Is Seidl's plan optimal for three particles with a Lorentzian repulsion?

On a continuous line, the unit cells from x = 0 to 7 have constant densities ρ = A 0.05, B 0.1, C 0.3, D 0.85, E 0.55, F 0.8, G 0.35. Pairs at distance d repel with w = 4/(d² + 4). V is the least mean repulsion of any plan, a joint distribution of the 3 positions with density ρ.

Bounds on V are rounded outwards (lower ones down, upper ones up), and percentages come from the printed numbers. Numbers after “at least” are rounded down, and those after “within” up.

With ∫xρ = 13.05 and ∫x²ρ = 62.90, the mean d² of a pair is at most (62.90 − 170.3/3) ≈ 6.13, which would need a fixed centre of mass. As w is falling and convex in d², V ≥ 1.184.

The running totals of ρ are 0.05, 0.15, 0.45, 1.3, 1.85, 2.65, 3. Seidl's plan puts particles where they reach t, t + 1 and t + 2, for t uniform in (0, 1), moving linearly through
t | positions | repulsion, at the unrounded positions
0 | 0, 3.65, 5.19 | 0.988
0.05 | 1, 3.71, 5.25 | 1.161
0.15 | 2, 3.82, 5.38 | 1.430
0.3 | 2.5, 4, 5.56 | 1.560
0.45 | 3, 4.27, 5.75 | 1.705
0.65 | 3.24, 4.64, 6 | 1.697
0.85 | 3.47, 5, 6.57 | 1.543
1 | 3.65, 5.19, 7 | 1.439
Integrating over t gives V ≤ 1.537990. The plan would be optimal if w were convex in d, but w is concave below d ≈ 1.15. The tangent at d = 2 stays under w down to 0, and using it on that stretch makes w convex and gives V ≥ 1.509015. The two differ because neighbours come within 1.28.

A plan on cell centres becomes a continuous one, with the same distances, when all particles slide together across their cells. This one gives V ≤ 1.611:
probability | cells | d | repulsion, rounded
0.05 | ADF | 3, 5, 2 | 0.308 + 0.138 + 0.500 = 0.946
0.1 | BDF | 2, 4, 2 | 0.500 + 0.200 + 0.500 = 1.200
0.2 | CEF | 2, 3, 1 | 0.500 + 0.308 + 0.800 = 1.608
0.1 | CEG | 2, 4, 2 | 0.500 + 0.200 + 0.500 = 1.200
0.15 | DDF | 0, 2, 2 | 1.000 + 0.500 + 0.500 = 2.000
0.25 | DEG | 1, 3, 2 | 0.800 + 0.308 + 0.500 = 1.608
0.15 | DFF | 2, 2, 0 | 0.500 + 0.500 + 1.000 = 2.000

For a lower bound, take any plan and round each coordinate up or down at random, independently and without bias, to a mesh of spacing h. That adds a variance of h²/6 on average, so if w″ ≤ κ the repulsion rises by at most κh²/6 for each pair, or κh²/2 in all. Here w″ peaks at d² = 4, and κ = 0.125 suffices. Whatever the plan, each cell's weight goes equally to its ends, giving node occupations m. So for any potential u on the nodes, the rounded plan costs at least the mesh bound, Σmu + min(repulsion − Σu), minimized over all their configurations. For h = 1, with an optimal u rounded:
x = 0, 1, 2, 3, 4, 5, 6, 7: m = 0.025, 0.075, 0.2, 0.575, 0.7, 0.675, 0.575, 0.175; u = 0, 0.17, 0.454, 0.862, 1.254, 1.254, 0.862, 0.454
Rounded down, Σmu is 2.8985 and the minimum is −1.3704, with particles at 1, 4 and 5.

Finer meshes, with upper bounds from sliding plans across cells of side h (the best of which stands for V in gap/V), give
h | nodes | mesh bound | κh²/2, rounded up | V ≥ | V ≤ | gap/V | time
1 | 8 | 1.528 | 0.063 | 1.465 | 1.611 | 9.5% | 0.01 s
1/2 | 15 | 1.530 | 0.016 | 1.514 | 1.556 | 2.7% | <0.01 s
1/4 | 29 | 1.5353 | 0.0040 | 1.5313 | 1.5420 | 0.70% | 0.02 s
1/8 | 57 | 1.53666 | 0.00098 | 1.53568 | 1.53774 | 0.13% | 0.05 s
1/16 | 113 | 1.53666 | 0.00025 | 1.53641 | 1.53705 | 0.042% | 0.2 s
1/32 | 225 | 1.536727 | 0.000062 | 1.536665 | 1.536823 | 0.010% | 0.9 s

In the finest mesh plan, particles can coincide, and the centre of mass has variance 0.30, against 0.33 in Seidl's. A particle's mean distance to its nearest neighbour, by its cell, is (uncertified)
cell | A | B | C | D | E | F | G
Seidl's plan | 3.18 | 2.26 | 1.52 | 1.48 | 1.39 | 1.51 | 1.56
mesh plan | 3.22 | 2.32 | 1.59 | 1.36 | 1.45 | 1.42 | 1.62

The best of these bounds are 1.536665 ≤ V ≤ 1.536823, so Seidl's plan is too high by at least 0.075%. Changing the range in w = s/(d² + s), and taking the better of the mesh h = 1/16 and the bounds from Seidl's plan:
s | V ≥ | V ≤ | Seidl's plan | which is
0.25 | 0.2194 | 0.2195 | 0.2195 | optimal, as the tangent at d = 0.5 leaves w unchanged at all its distances
1 | 0.6902 | 0.6903 | 0.6903 | optimal, as the tangent at d = 1 leaves w unchanged at all its distances
9 | 2.02130 | 2.02169 | 2.04800 | too high by at least 1.3%
36 | 2.6144 | 2.6146 | 2.6505 | too high by at least 1.3%